Anticommuting sets for a multi-spin Ising model in a transverse field on an infinite chain of corner-sharing squares

Each site has a spin ½ with Pauli matrices X, Y, Z, and a string is a product of these. H is the sum of h over all shifts of the site numbers by multiples of 3. Enclose the ground-state energy per cell, e₀, for
  (a) h = 2Z₁Z₂Z₃Z₄ − X₁ − X₂ − X₃
  (b) h = −Z₁Z₂Z₃Z₄ − 2X₁ − 3X₂ − 3X₃
  (c) h = 4Z₁Z₂Z₃Z₄ − 3X₁ − 3X₂ − 3X₃
  (d) h = Z₁Z₂Z₃Z₄ − X₁ − X₂ − X₃

Bounds are rounded outwards (lower ones down, upper ones up). Percentages come from the rounded numbers as printed.

(a) Giving each term its own lowest eigenvalue, e₀ ≥ −5. After averaging the state over shifts, a string and its shifts have the same mean. These terms anticommute:
  Z₁Z₂Z₃Z₄ with X₁, X₂, X₃, X₄
A sum Σ aP of mutually anticommuting strings squares to Σ a², so it is at least −√(Σ a²). Splitting the terms into such groups,
  −X₃ + 2Z₁Z₂Z₃Z₄ ≥ −√(1 + 4) = −√5
  −X₁ − X₂ ≥ −2 (term by term)
and e₀ ≥ −2 − √5 ≥ −4.2361.

Putting a = ⟨P⟩ gives Σ⟨P⟩² ≤ 1 on any such set. These inequalities can be added with weights, even where the sets overlap. The weighted sets
  1 × {Z₁Z₂Z₃Z₄, X₁}
  1 × {Z₁Z₂Z₃Z₄, X₂}
  1 × {Z₁Z₂Z₃Z₄, X₃}
add up to 3⟨Z₁Z₂Z₃Z₄⟩² + ⟨X₁⟩² + ⟨X₂⟩² + ⟨X₃⟩² ≤ 3. By Cauchy–Schwarz, with each squared coupling divided by its coefficient in that sum,
  ⟨h⟩² ≤ 3·(4/3 + 1 + 1 + 1) = 13,
so e₀ ≥ −√13 ≥ −3.6056.

For an upper bound, start from the state with X₁ = X₂ = X₃ = 1, repeated every three sites. With c = cos θ and s = sin θ, U = exp(iθG/2) has U†PU = cP + i·sPG if P anticommutes with G. Apply U, with all its repeats, for
  G = Z₁Y₂Z₃Z₄, c₁ = 15/17, s₁ = −8/17
Only products of the fixed strings have nonzero means in the starting state, so ⟨Z₁Z₂Z₃Z₄⟩ = s₁ = −8/17, ⟨X₁⟩ = c₁² = 225/289, ⟨X₂⟩ = ⟨X₃⟩ = c₁ = 15/17. This gives ⟨h⟩ = 2·(−8/17) − 225/289 − 15/17 − 15/17 = −1007/289 ≤ −3.4844.

Hence −3.6056 ≤ e₀ ≤ −3.4844, a gap of 3.5% of the trial energy's depth below the spectrum's mean (at 0). A ring of 12 sites gives −3.488 (uncertified).

(b) Term by term, e₀ ≥ −9. Grouping the terms,
  −3X₃ − Z₁Z₂Z₃Z₄ ≥ −√(9 + 1) = −√10
  −2X₁ − 3X₂ ≥ −5 (term by term)
and e₀ ≥ −5 − √10 ≥ −8.1623.

The weighted sets
  2 × {Z₁Z₂Z₃Z₄, X₁}
  3 × {Z₁Z₂Z₃Z₄, X₂}
  3 × {Z₁Z₂Z₃Z₄, X₃}
add up to 8⟨Z₁Z₂Z₃Z₄⟩² + 2⟨X₁⟩² + 3⟨X₂⟩² + 3⟨X₃⟩² ≤ 8. By Cauchy–Schwarz,
  ⟨h⟩² ≤ 8·(1/8 + 4/2 + 9/3 + 9/3) = 65,
so e₀ ≥ −√65 ≥ −8.0623.

For an upper bound, take the state with X₁ = X₂ = X₃ = 1, repeated every three sites. Only products of the fixed strings have nonzero means, so ⟨Z₁Z₂Z₃Z₄⟩ = 0. This gives ⟨h⟩ = −2 − 3 − 3 = −8.

Hence −8.0623 ≤ e₀ ≤ −8, a gap of 0.78% of the trial energy's depth below the spectrum's mean (at 0). A ring of 12 sites gives −8.050.

(c) Term by term, e₀ ≥ −13. Grouping the terms,
  −3X₃ + 4Z₁Z₂Z₃Z₄ ≥ −√(9 + 16) = −5
  −3X₁ − 3X₂ ≥ −6 (term by term)
and e₀ ≥ −11.

The weighted sets
  1 × {Z₁Z₂Z₃Z₄, X₁}
  1 × {Z₁Z₂Z₃Z₄, X₂}
  1 × {Z₁Z₂Z₃Z₄, X₃}
add up to 3⟨Z₁Z₂Z₃Z₄⟩² + ⟨X₁⟩² + ⟨X₂⟩² + ⟨X₃⟩² ≤ 3. By Cauchy–Schwarz,
  ⟨h⟩² ≤ 3·(16/3 + 9 + 9 + 9) = 97,
so e₀ ≥ −√97 ≥ −9.8489.

For an upper bound, start from the state with X₁ = X₂ = X₃ = 1, repeated every three sites. Apply U, with all its repeats, for
  G = Z₁Y₂Z₃Z₄, c₁ = 24/25, s₁ = −7/25
Then ⟨Z₁Z₂Z₃Z₄⟩ = s₁ = −7/25, ⟨X₁⟩ = c₁² = 576/625, ⟨X₂⟩ = ⟨X₃⟩ = c₁ = 24/25. This gives ⟨h⟩ = 4·(−7/25) − 3·(576/625) − 3·(24/25) − 3·(24/25) = −9.6448.

Hence −9.8489 ≤ e₀ ≤ −9.6448, a gap of 2.1% of the trial energy's depth below the spectrum's mean (at 0). A ring of 12 sites gives −9.660.

(d) Term by term, e₀ ≥ −4. Grouping the terms,
  −X₃ + Z₁Z₂Z₃Z₄ ≥ −√(1 + 1) = −√2
  −X₁ − X₂ ≥ −2 (term by term)
and e₀ ≥ −2 − √2 ≥ −3.4143.

The weighted sets
  1 × {Z₁Z₂Z₃Z₄, X₁}
  1 × {Z₁Z₂Z₃Z₄, X₂}
  1 × {Z₁Z₂Z₃Z₄, X₃}
add up to 3⟨Z₁Z₂Z₃Z₄⟩² + ⟨X₁⟩² + ⟨X₂⟩² + ⟨X₃⟩² ≤ 3. By Cauchy–Schwarz,
  ⟨h⟩² ≤ 3·(1/3 + 1 + 1 + 1) = 10,
so e₀ ≥ −√10 ≥ −3.1623.

For an upper bound, start from the state with X₁ = X₂ = X₃ = 1, repeated every three sites. Apply U, with all its repeats, for
  G = Z₁Y₂Z₃Z₄, c₁ = 24/25, s₁ = −7/25
Then ⟨Z₁Z₂Z₃Z₄⟩ = s₁ = −7/25, ⟨X₁⟩ = c₁² = 576/625, ⟨X₂⟩ = ⟨X₃⟩ = c₁ = 24/25. This gives ⟨h⟩ = −7/25 − 576/625 − 24/25 − 24/25 = −3.1216.

Hence −3.1623 ≤ e₀ ≤ −3.1216, a gap of 1.3% of the trial energy's depth below the spectrum's mean (at 0). A ring of 12 sites gives −3.124.